Cutting a 12-site piece of the triangular lattice into fragments: lower bounds in the Hubbard model

The sites, with one orbital each, lie on a triangular grid:

               1
 2   3   4   5   6
   7       8   9  10
11  12

The 18 nearest-neighbour bonds are 2–3–4–5–6, 8–9–10, 11–12, 1–5, 1–6, 2–7, 3–7, 4–8, 5–8, 5–9, 6–9, 6–10, 7–11 and 7–12. The Hamiltonian is H = −t Σ hᵢⱼ + U Σ nᵢ↑nᵢ↓, where hᵢⱼ = Σσ (c†ᵢσ cⱼσ + h.c.) hops along a bond. Here t = 1 and U = 6, so energies are in units of t.

We bound E₀, the lowest energy of this finite lattice model with 12 electrons, using interacting pieces of at most six sites.

Bounds are rounded outwards (lower ones down, upper ones up, after a tiny safety margin that can shift even round values), unless marked “about”. Gaps and percentages come from the printed numbers.

From above, the best determinant found, which breaks spin symmetry with |n↑ − n↓| up to 0.94, gives −4.253 and a Lanczos vector of spin 0 over 853,776 determinants gives E₀ ≤ −5.873, with a hopping energy of −11.3. For a lower bound, put xᵢ = nᵢ − 1 and qᵢ = xᵢ²/2. Since Σxᵢ = 0, the on-site terms equal 6Σqᵢ, and any multiple μΣxᵢ can be subtracted. If H is cut into pieces, E₀ is at least the sum of their lowest eigenvalues, each taken over all electron numbers N and spins S (Anderson's bound).

Start with the bonds. Each term is shared equally among those of the 18 pieces that contain it. Here μ = 0. Like pieces share a row.

piece | how many | N, S | energy ≥
−h₁₅ + 3q₁ + 1.2q₅ | 1 | 2, 0 | −1.20888
−h₁₆ + 3q₁ + (3/2)q₆ | 6 | 2, 0 | −1.16970
−h₂₃ + 3q₂ + 2q₃ | 1 | 2, 0 | −1.10850
−h₃₄ + 2(q₃ + q₄) | 2 | 2, 0 | −1.23607
−h₃₇ + 2q₃ + (3/2)q₇ | 2 | 2, 0 | −1.30804
−h₄₅ + 2q₄ + 1.2q₅ | 2 | 2, 0 | −1.35407
−h₅₆ + 1.2q₅ + 1.5q₆ | 2 | 2, 0 | −1.43584
−h₆₉ + (3/2)(q₆ + q₉) | 1 | 2, 0 | −1.38601
−h₁₁,₁₂ + 3(q₁₁ + q₁₂) | 1 | 2, 0 | −1.00001

So E₀ ≥ −1.20888 − 6×1.16970 − 1.10850 − 2×1.23607 − 2×1.30804 − 2×1.35407 − 2×1.43584 − 1.38601 − 1.00001 = −22.38964. The pieces' ground states disagree: ⟨q₆⟩ is 0.127 in {1, 6} but 0.170 in {5, 6} (the symmetry-averaged trial state has 0.089). Moving a little of a term to the piece where it contributes the higher energy raises the sum.

The next table tunes the shares, then adds a free-electron piece that spans the whole graph (its minimum is −Σ|one-electron levels|), and then lets overlapping pieces trade terms Sᵢ·Sⱼ, xᵢxⱼ and longer hops that cancel in the sum. Each entry has its own tuned μ. A piece that lies inside a larger one is dropped.

pieces | how many | sites in each | equal | tuned | free piece | trades | gap/hopping energy | seconds
bonds | 18 | 2 | −22.39 | −22.25 | −14.32 | −14.32 | 75% | 2.8
stars (a site and its neighbours) | 6 | 4–6 | −7.42 | −6.47 | −6.47 | −6.38 | 4.5% | 13
connected triples | 28 | 3 | −13.11 | −8.65 | −8.58 | −8.43 | 23% | 9.8
connected sets of four | 38 | 4 | −11.62 | −7.07 | −7.07 | −6.89 | 9.0% | 37

For the stars, the three steps remove 61%, 0% and 6% of the equal shares' gap. Without the free piece, the tuned bonds do worse than simply dropping U, which gives about −17.56.

Here is a whole certificate on the stars, with the shares from the column “tuned” rounded. Here μ = 0.61. A piece's slack is its mean in the trial state less its bound.

piece | copies | N, S | energy ≥ | slack
−0.79h₁₅ − 0.53h₁₆ − 0.62h₄₅ − 0.66h₄₈ − 0.57h₅₆ − 0.89h₅₈ − 0.7h₅₉ − 0.11h₆₉ − 0.65h₈₉ + 3.98q₁ + 1.51q₄ + 5.66q₅ + 1.18q₆ + 5.15q₈ + 1.6q₉ − 0.57x₁ − 0.33x₄ − 0.53x₅ − 0.4x₆ − 0.6x₈ − 0.35x₉ | 1 | 6, 0 | −1.859 | 0.233
−0.21h₁₅ − 0.47h₁₆ − 0.3h₅₆ − 0.15h₅₉ − 0.41h₆₉ − 0.57h₆,₁₀ − 0.34h₉,₁₀ + 2.02q₁ + 0.19q₅ + 3.65q₆ + 0.88q₉ + 2.77q₁₀ − 0.04(x₁ + x₆) − 0.01x₅ − 0.09x₉ − 0.2x₁₀ | 1 | 5, 1/2 | −0.859 | 0.053
−0.64h₂₃ − 0.35h₂₇ − 0.44h₃₄ − 0.56h₃₇ + 2.77q₂ + 4.78q₃ + 0.37q₄ + 0.98q₇ − 0.4(x₂ + x₃) − 0.06x₄ − 0.38x₇ | 1 | 5, 1/2 | −0.776 | 0.100
−0.36h₂₃ − 0.65h₂₇ − 0.44h₃₇ − (h₇,₁₁ + h₇,₁₂ + h₁₁,₁₂) + 3.23q₂ − 0.01q₃ + 5.02q₇ + 6(q₁₁ + q₁₂) − 0.21x₂ − 0.13x₃ − 0.23x₇ − 0.61(x₁₁ + x₁₂) | 1 | 4, 0 | −1.517 | 0.030
−0.56h₃₄ − 0.38h₄₅ − 0.34h₄₈ − 0.06h₅₈ + 1.23q₃ + 4.12q₄ + 0.15q₅ + 0.16q₈ − 0.08(x₃ + x₅) − 0.22x₄ − 0.07x₈ | 1 | 5, 1/2 | −0.648 | 0.123
−0.13h₅₆ − 0.05h₅₈ − 0.15h₅₉ − 0.48h₆₉ − 0.43h₆,₁₀ − 0.35h₈₉ − 0.66h₉,₁₀ + 1.17q₆ + 0.69q₈ + 3.52q₉ + 3.23q₁₀ + 0.01x₅ − 0.17(x₆ + x₉) + 0.06x₈ − 0.41x₁₀ | 1 | 5, 1/2 | −0.824 | 0.070

So E₀ ≥ −1.859 − 0.859 − 0.776 − 1.517 − 0.648 − 0.824 = −6.483. The slacks add up to 0.609, which is this certificate's gap up to rounding, and 38% of that lies in the piece on {1, 4, 5, 6, 8, 9}. The best entry in the table of all the cuts gives −6.38 ≤ E₀ ≤ −5.873.